3-state Potts model on the checkerboard lattice, with J₁, J₂ and J₂′

The infinite checkerboard lattice consists of the integer points (x, y) with x + y odd, with metric R² = x² + y². Only symmetries that also keep the grid of points with x and y both even count. Each site has one of 3 colours s, and H = Σ J δ(sᵢ, sⱼ), counting each pair once, with couplings labelled by symmetry class.

class | R² | example | pairs per site
1 | 2 | (1,0) to (0,1) | 2
2 | 4 | (−1,0) to (1,0) | 1
2′ | 4 | (0,1) to (2,1) | 1

Bound the ground-state energy per site, E₀, for (J₁, J₂, J₂′) = (−3, 2, 2), (−4, 2, 1), (3, 2, 2) and (4, 1, 2).

With spatial averages P = ⟨δ(sᵢ, sⱼ)⟩, the energy per site is E = 2J₁P₁ + J₂P₂ + J₂′P₂′. An inequality that holds in every state of a small cluster can be averaged over all the cluster's symmetry images. That makes it a linear constraint on these moments in any configuration, periodic or not. Below, a, b, c, … are the values on a cluster's sites, in order, and brackets give the classes of their pairs. Each step adds a constraint that the last optimum violates, and minimizes E again. The steps were picked from a wider search, with the final certificate known.

For (−3, 2, 2), E = −6P₁ + 2P₂ + 2P₂′. Term by term, E ≥ −6 at the moments (P₁, P₂, P₂′) = (1, 0, 0).
On the right triangle a (1,0), b (0,1), c (2,1) [ab, ac in class 1; bc in 2′], weights −1, 1, 1 give ⟨Σ N²⟩ = 3 − 4P₁ + 2P₂′ ≥ 1, or L₁ = 1 − 2P₁ + P₂′ ≥ 0. Here N is the total weight of the sites of one colour, and 3 integers with a given sum have the least Σ N² when as equal as possible. It was −1 at the last optimum; now linear programming gives E ≥ −4 at (1, 0, 1).
On the right triangle a (−1,0), b (1,0), c (0,1) [ac, bc in 1; ab in 2], weights 1, 1, −1 give ⟨Σ N²⟩ = 3 − 4P₁ + 2P₂ ≥ 1, or L₂ = 1 − 2P₁ + P₂ ≥ 0. It was −1; now E ≥ −3 at (1/2, 0, 0).
The certificate is E + 3 = 2L₁ + L₂ + P₂, in which no term is negative. From above, a search of periodic cells suggests colour 1 where x − y ≡ 1 mod 4; otherwise colour 2 (4-site √2×√2 cell). Per cell 4 of 8, 0 of 4 and 0 of 4 pairs are alike, which matches the optimum, so E₀ = −3.
Relative to the ordering energy (a uniformly random configuration’s energy minus this one’s), −2/3 + 3 = 7/3, the gap went 129%, 43%, 0, and dropping one constraint reopens it to 43% (L₁) or 43% (L₂). For general couplings the multipliers are J₂′ on L₁, −J₁ − J₂′ on L₂ and J₁ + J₂ + J₂′ on P₂. Varying J₂′ alone, the proof holds for 1 ≤ J₂′ ≤ 3. Below 1 the structure is beaten by colour 1 everywhere, with moments (1, 1, 1).

For (−4, 2, 1), E = −8P₁ + 2P₂ + P₂′. With L₁ and L₂, E ≥ −5 at (1, 1, 1).
The certificate is E + 5 = L₁ + 2L₂ + 2(1 − P₁). Take colour 1 everywhere. Per cell 4 of 4, 2 of 2 and 2 of 2 pairs are alike, which matches the optimum, so E₀ = −5.
Relative to the ordering energy, −5/3 + 5 = 10/3, dropping one constraint reopens the gap to 30% (L₁) or 60% (L₂). As P₂′ = 1 + L₁ − 2(1 − P₁), and P₂′ ≤ 1 always, any configuration within ε of E₀ has 1 − ε ≤ P₂′ ≤ 1.

For (3, 2, 2), E = 6P₁ + 2P₂ + 2P₂′. With L₁ and L₂, E ≥ 0 at (0, 0, 0).
On the square a (1,0), b (0,1), c (2,1), d (1,2) [ab, ac, bd, cd in 1; ad, bc in 2′], unit weights give ⟨Σ N²⟩ = 4 + 8P₁ + 4P₂′ ≥ 4+1+1, or L₃ = −1 + 4P₁ + 2P₂′ ≥ 0. It was −1; now E ≥ 1 at (0, 0, 1/2).
On the square a (0,−1), b (−1,0), c (1,0), d (0,1) [ab, ac, bd, cd in 1; ad, bc in 2], unit weights give ⟨Σ N²⟩ = 4 + 8P₁ + 4P₂ ≥ 4+1+1, or L₄ = −1 + 4P₁ + 2P₂ ≥ 0. It was −1; now E ≥ 3/2 at (1/4, 0, 0).
The certificate is E − 3/2 = L₃ + (1/2)L₄ + P₂. Take colour 1 at (1,0); colour 2 at (0,1); otherwise colour 3, with periods (2,2), (2,−2) (4-site √2×√2 cell). Per cell 2 of 8, 0 of 4 and 0 of 4 pairs are alike, which matches the optimum, so E₀ = 3/2.
Relative to the ordering energy, 10/3 − 3/2 = 11/6, the gap went 82%, 27%, 0, and dropping one constraint reopens it to 27% (L₃) or 27% (L₄). In this structure (0,3) and its periodic copies can each change at no cost, and no two share a term, so the residual entropy is at least (1/4) ln 2 per site.

For (4, 1, 2), E = 8P₁ + P₂ + 2P₂′. With L₁ to L₄, E ≥ 3/2 at (0, 1/2, 1/2).
The certificate is E − 3/2 = L₃ + (1/2)L₄ + 2P₁. Take colour 1 at (1,0); colour 2 at (1,2); otherwise colour 3, with periods (2,2), (2,−2) (4-site √2×√2 cell). Per cell 0 of 8, 2 of 4 and 2 of 4 pairs are alike, which matches the optimum, so E₀ = 3/2.
Relative to the ordering energy, 11/3 − 3/2 = 13/6, dropping one constraint reopens the gap to 46% (L₃) or 23% (L₄). The simpler choice of colour 1 where x ≡ 0 mod 2; otherwise colour 2 (2-site cell) has moments (0, 1, 1), so the certificate's nonzero terms are L₃ = 1 and L₄ = 1, and it lies 1 + (1/2)·1 = 3/2 above the lower bound.

The searches whose results were kept took 0.2 s.